Free energy of the spin-½ XXZ model on the maple-leaf lattice with two types of bond at T = 10

The infinite maple-leaf lattice has sites A to F in each cell (x,y). With a bare letter meaning cell 0, the bonds of type 1 are the translates of A–B, A–C, A–D, A–E(0,−1), B–C, B–D(−1,0), B–F(0,−1), C–E(−1,0), C–F, D–E, D–F and E–F; those of type 2 are the translates of A–F(0,−1), B–E(−1,0) and C–D. Each site has Pauli matrices X, Y, Z, and H is the sum of XᵢXⱼ + YᵢYⱼ + 3 ZᵢZⱼ over bonds of type 1 and 2 XᵢXⱼ + 2 YᵢYⱼ + 6 ZᵢZⱼ over bonds of type 2. Bound f = −T ln tr e^(−H/T) per site.

Bounds are rounded outwards (lower ones down, upper ones up). Gaps and their scale Δ come from the printed numbers, and Δ is rounded up.

Cover the lattice with copies of a tile of N sites. The product of their Gibbs states gives Nf ≤ −T ln tr e^(−H_tile/T) + ⟨cut bonds⟩ (Gibbs–Bogoliubov). For a lower bound, put bonds related by H's symmetries in one class, and divide each coupling in the tile by the share of its class that the tiles keep. H is then the mean of that tiling's symmetric images, and as f is concave in H, Nf is at least the scaled tile's free energy.

The tile 1 = C, 2 = D, 3 = E, 4 = F, 5 = B(1,0), 6 = A(0,1) has the trace e^(3) + 2e^(2.25) + e^(2.24) + 4e^(1.81) + 2e^(1.79) + … ≈ 149.26, and the cut bonds average zero, so f ≤ −8.3428. Scaling 2–3, 1–4, 2–4, 3–4, 2–5, 3–6 by 2 makes the trace 2e^(3) + 2e^(2.68) + 4e^(2.62) + e^(2.46) + 2e^(2.45) + … ≈ 244.34, so f ≥ −9.1643.

These are the bounds from the tiles found to keep the most squared coupling, with times that leave out that search.
N | bonds kept | f ≥ | f ≤ | time
6 | 9 of 15 | −9.1643 | −8.3428 | 0.03 s
12 | 20 of 30 | −9.0357 | −8.3910 | 3 s

Now order the sites by y, then x, then letter. Give each a shield, a few earlier sites, and let h be its bonds to earlier sites. By strong subadditivity, f is at least the mean over sites of ⟨h⟩ − T[S(site and shield) − S(shield)]. Each term alone is at least −T ln λmax(R), where R is e^(−h/T) traced over the site.
A has the earlier neighbours F(0,−1), E(0,−1), and R has eigenvalues 2.136, 2.363, 3.066 (×2). Its shield then grows by E(−1,0), D(−1,0), F(1,−1).
B has the earlier neighbours A, E(−1,0), D(−1,0), F(0,−1), and R has eigenvalues 2.136 (×2), 2.176, 2.251 (×2), 2.363 (×2), 2.638, 3.066 (×4), 3.286 (×2), 5.065 (×2). Its shield then grows by F(1,−1).
C has the earlier neighbours B, A, E(−1,0), and R has eigenvalues 2.118 (×4), 2.270 (×2), 2.970 (×2). Its shield then grows by F(1,−1), E(1,−1).
D has the earlier neighbours C, A, and R has eigenvalues 2.136, 2.363, 3.066 (×2). Its shield then grows by F(1,−1), E(1,−1), F(2,−1).
E has the earlier neighbour D, and R = 2.118. Its shield then grows by F(1,−1), C, E(1,−1), F(2,−1).
F has the earlier neighbours E, D, C, and R has eigenvalues 2.118 (×4), 2.270 (×2), 2.970 (×2). Its shield then grows by F(−1,0), E(−1,0).
So −(5/3) ln(3.066 × 5.065 × 2.970 × 3.066 × 2.118 × 2.970) gives f ≥ −11.32. The Markov entropy decomposition instead minimizes that mean over density matrices that agree wherever their images under H's symmetries overlap, with shields grown to k sites. Its gap to the best tiling's f ≤ −8.3910 is given relative to Δ = 1.73, the most that the best lower bound lets f lie below −T ln 2.
k | unknown averages | f ≥ | gap/Δ | time
1 | 80 | −8.7926 | 23% | 0.5 s
2 | 80 | −8.7846 | 23% | 0.3 s
3 | 119 | −8.7037 | 18% | 0.6 s
4 | 320 | −8.6608 | 16% | 0.8 s
5 | 1377 | −8.6580 | 15% | 6 s

These are some uncertified averages in the density matrices that attain those bounds.
average | k = 1 | k = 2 | k = 5
⟨XX⟩ on A, B | −0.084 | −0.082 | −0.076
⟨ZZ⟩ on A, B | −0.194 | −0.196 | −0.132
⟨XX⟩ on A, D | −0.091 | −0.088 | −0.088
⟨ZZ⟩ on A, D | −0.200 | −0.195 | −0.167
⟨XX⟩ on A, F(0,−1) | −0.227 | −0.228 | −0.247
⟨ZZ⟩ on A, F(0,−1) | −0.385 | −0.389 | −0.433
⟨ZZ⟩ on A, E(−1,0) | 0.574 | 0.596 | 0.084
⟨ZZ⟩ on A, D(−1,0) | −0.274 | −0.271 | 0.014
⟨ZZ⟩ on E(−1,0), F(0,−1) | −0.097 | −0.121 | 0.053

With translations as the only lattice symmetry, k = 3 gives −8.7283. For comparison, the high-temperature series −T ln 2 − 22T⁻¹ + (149/3)T⁻² + 46T⁻³ is no bound. It is set beside the bounds on f here.
T | k = 3 ≥ | tiles ≤ | series
40 | −28.262 | −28.145 | −28.244
20 | −14.871 | −14.667 | −14.833
10 | −8.704 | −8.391 | −8.589
5 | −6.210 | −5.837 | −5.511
5/2 | −5.386 | −5.091 | 0.358